A Landau-level droplet of nine bosons at L = 33 with contact repulsion: bounds from smaller clusters

Nine bosons in the plane are restricted to one Landau level, with orbitals of angular momentum 0, 1, 2, … and total angular momentum L = 33, which leaves 4,904 states. A pair of relative angular momentum m (even) has the energy V_m = 1 at m = 0 and 0 beyond. Bound the least interaction energy E.

Bounds are rounded outwards (lower ones down, upper ones up), the certificate's constant down, and the first term of each S(x) up. Gaps come from the printed numbers.

The energy is Σ V_m n_m, where n_m ≥ 0 is the mean number of pairs with that m, so conditions on the n_m bound it from below. The m of the 36 pairs sum to 9/2 times the part of L that isn't in the centre of mass, so Σ m n_m ≤ 9·33/2 = 148.5, a mean m ≤ 33/8. That allows n₂ = 36, so it gives only E ≥ 0.

The guiding-centre structure factor at wave number √x is a mean square. Averaged over directions, that says S(x) = 4.5 exp(x/2) + Σ n_m L_m(x) ≥ 0, with Laguerre's L_m. With the first term rounded up, that optimum has S(1.5) ≈ 9.53 + 36·(−0.875) ≈ −22.0. Imposing it at 19 points up to x = 5 gives 1.98, at n₀ ≈ 1.98, n₂ ≈ 19.83, n₆ ≈ 6.25, n₈ ≈ 4.79, n₁₀ ≈ 2.38 and n₁₂ ≈ 0.775 (rounded afterwards). The rounded certificate is V_m ≥ 0.3803 − 0.0442 m + 0.279 L_m(0.8) + 0.235 L_m(1) + 0.0343 L_m(2) + 0.0709 L_m(2.5) for m = 0, 2, …, 32, so E ≥ 36·0.3803 − 0.0442·148.5 − 0.279·6.72 − 0.235·7.42 − 0.0343·12.24 − 0.0709·15.71 ≥ 1.97. The unrounded certificate, which isn't printed, proves the stronger 1.98.

Clusters give another bound. Let e_k(M) be the least energy of k particles with angular momentum M. Any k of the nine have the same energy per pair as the whole, and a mean internal M ≤ 33(k − 1)/8, so the lower convex hull of e_k over all M ≤ 33 bounds that energy. Only M near the mean are listed, but the hull also takes in the others, bounded by diagonalization or by the hull for k − 1.
k = 3, mean M ≤ 33/4: the bound on e₃(6) is already 0, so there is no gain.
k = 4, mean M ≤ 99/8: the bound on e₄(12) is already 0, so there is no gain.
k = 5, mean M ≤ 33/2: for M = 12 to 21, e₅ ≥ 1.2296, 1.2296, 1.2296, 0.6294, 0.6294, 0.6294, 0.6294, 0.6294, 0, 0. The hull rests on M = 15 and 20, so E ≥ (36/10)·[(7/10)·0.6294 + (3/10)·0] ≥ 1.58.
k = 6, mean M ≤ 165/8: for M = 16 to 25, e₆ ≥ 2.1429, 2.1429, 1.7095, 1.7095, 1.1409, 1.1409, 1.1409, 1.1409, 0.6185, 0.6185. The hull rests on M = 20 and 24, so E ≥ (36/15)·[(27/32)·1.1409 + (5/32)·0.6185] ≥ 2.54.

From above, the best single configuration, in the orbitals 1⁵ 7⁴ (exponents are occupations), has n₀, n₂, …, n₁₄ ≈ 7.51, 14.43, 0.55, 9.26, 1.76, 0.55, 0.68, 1.26 and, from all its unrounded n_m, E ≤ 7.51. Diagonalization gives 4.29, 14.60, 4.56, 5.68, 3.58, 1.49, 1.03, 0.57 and E ≤ 4.30.
bound | largest matrix | E ≥ | gap/4.30 | time
pairs | 1 | 0.00 | 100% | –
pairs and S(x) | 1 | 1.98 | 54% | 10 ms
k = 3 | 21 | 0.00 | 100% | 10 ms
k = 4 | 72 | 0.00 | 100% | 10 ms
k = 5 | 221 | 1.58 | 63% | 50 ms
k = 6 | 931 | 2.54 | 41% | 0.7 s

For L = 30 to 35, the best of these methods, rerun at each L, put E in [3.33, 5.16], [3.03, 5.10], [2.73, 4.60], [2.54, 4.30], [2.34, 4.27], [2.15, 3.89].